Bottom of the lowest band, from local energies, in a body-centred cubic lattice with space group Ia3̄d

A particle in the infinite continuum has H = −∇² + V, where

V = −8 C₁
C₁ = cos 3x sin 3y sin 2z + cyclic

Lengths are in units of a/2π and energies of (2πħ/a)²/2m, for a cube of side a. Reciprocal vectors G = (h, j, l) have integer entries with h + j + l even, and |G|² = h² + j² + l². Bound the least energy E₀, which is measured from V's mean. “+ cyclic” adds the two images, under x → y → z → x, of all the terms before it in its sum.

Bounds and percentage ranges are rounded outwards (lower limits down, upper ones up). Percentages come from the printed numbers.

Term by term V ≥ −(8×3) = −24, and subdividing the cell proves V ≥ v = −10.8. To improve on E₀ ≥ −10.8, write H = (∇ + ∇S)†·(∇ + ∇S) + ε, with S real and periodic. Here ε = V + ∇²S − |∇S|² is the local energy of exp(−S). The first term is nonnegative and annihilates exp(−S), so min ε ≤ E₀ ≤ max ε (Barta).

Build S from C₁. Each symmetrized wave C below has −∇²C = tC, so its coefficient in ∇Cᵢ·∇Cⱼ is that in CᵢCⱼ times (tᵢ + tⱼ − t)/2.

wave | t | size at most
C₁ | 22 | 3
C₂ = cos 4x + cos 4y + cos 4z | 16 | 3
C₃ = sin 6x cos y sin z + cyclic | 38 | 3
C₄ = cos 6x cos 4y − cos 6x cos 4z + cyclic | 52 | 6
C₅ = sin 6x cos 5y sin z + sin 6x cos y sin 5z + cyclic | 62 | 6
C₆ = cos(6x + 6y) + cos(6x − 6y) + cyclic | 72 | 6
C₇ = sin 6x cos 5y sin 5z + cyclic | 86 | 3
C₈ = cos 6x cos 6y cos 4z + cyclic | 88 | 3

C₁² = 3/8 − (1/8) C₂ − (1/4) C₃ + (1/8) C₄ + (1/4) C₅ − (1/16) C₆ − (1/4) C₇ + (1/8) C₈, so |∇C₁|² = 33/4 − (7/4) C₂ − (3/4) C₃ − (1/2) C₄ − (9/4) C₅ + (7/8) C₆ + (21/4) C₇ − (11/4) C₈

For S = s₁C₁, ε has mean −8.25 s₁², and its terms include C₁ times −8 − 22 s₁.

The coefficient −4/11 would make ∇²S cancel V. Tuned for a term-by-term estimate, S = −0.36 C₁ gives
ε = −1.0692 − 0.08 C₁ + 0.2268 C₂ + 0.0972 C₃ + 0.0648 C₄ + 0.2916 C₅ − 0.1134 C₆ − 0.6804 C₇ + 0.3564 C₈.
The waves add up to at most 7.142 in size, so E₀ ≥ −8.22.

Tuned for the true minimum, S = −0.3 C₁ gives
ε = −0.7425 − 1.4 C₁ + 0.1575 C₂ + 0.0675 C₃ + 0.045 C₄ + 0.2025 C₅ − 0.07875 C₆ − 0.4725 C₇ + 0.2475 C₈.
Subdivision proves −2.58 ≤ ε ≤ 2.2 everywhere.

Since min ε is concave in S, it can be maximized numerically, and then proved by subdivision. The listed waves join S in order of their terms' sizes in the last ε above. The shortfall is measured from the upper end of −1.071 ≤ E₀ ≤ −1.070, which Ritz's method and a Schur complement give in 520 fully symmetric functions (the ground state is positive, so it has that symmetry).

waves in S | rounded coefficient of C₁ | E₀ ≥ | relative shortfall | time
C₁ | −0.31 | −2.58 | 141% | 2.6 s
+ C₅, C₇ | −0.32 | −2.48 | 132% | 5.9 s
+ C₂, C₆, C₈ | −0.35 | −1.42 | 33% | 0.9 s
+ C₃, C₄ | −0.35 | −1.34 | 25% | 1.0 s

Add one wave to C₁ and optimize again, for six of the seven others, leaving out two that converge poorly. C₂ with a rounded coefficient of 0.0089 gives E₀ ≥ −2.35 (removing 15% of the shortfall), C₅ with 0.0071 gives −2.54 (2.6%) and C₇ with −0.0037 gives −2.49 (6.0%). C₄ removes little or nothing.

Second-order perturbation theory gives −8²×(3/8)/22 ≈ −1.091, which is provably too low, by 1.8% to 2.0% of |E₀|.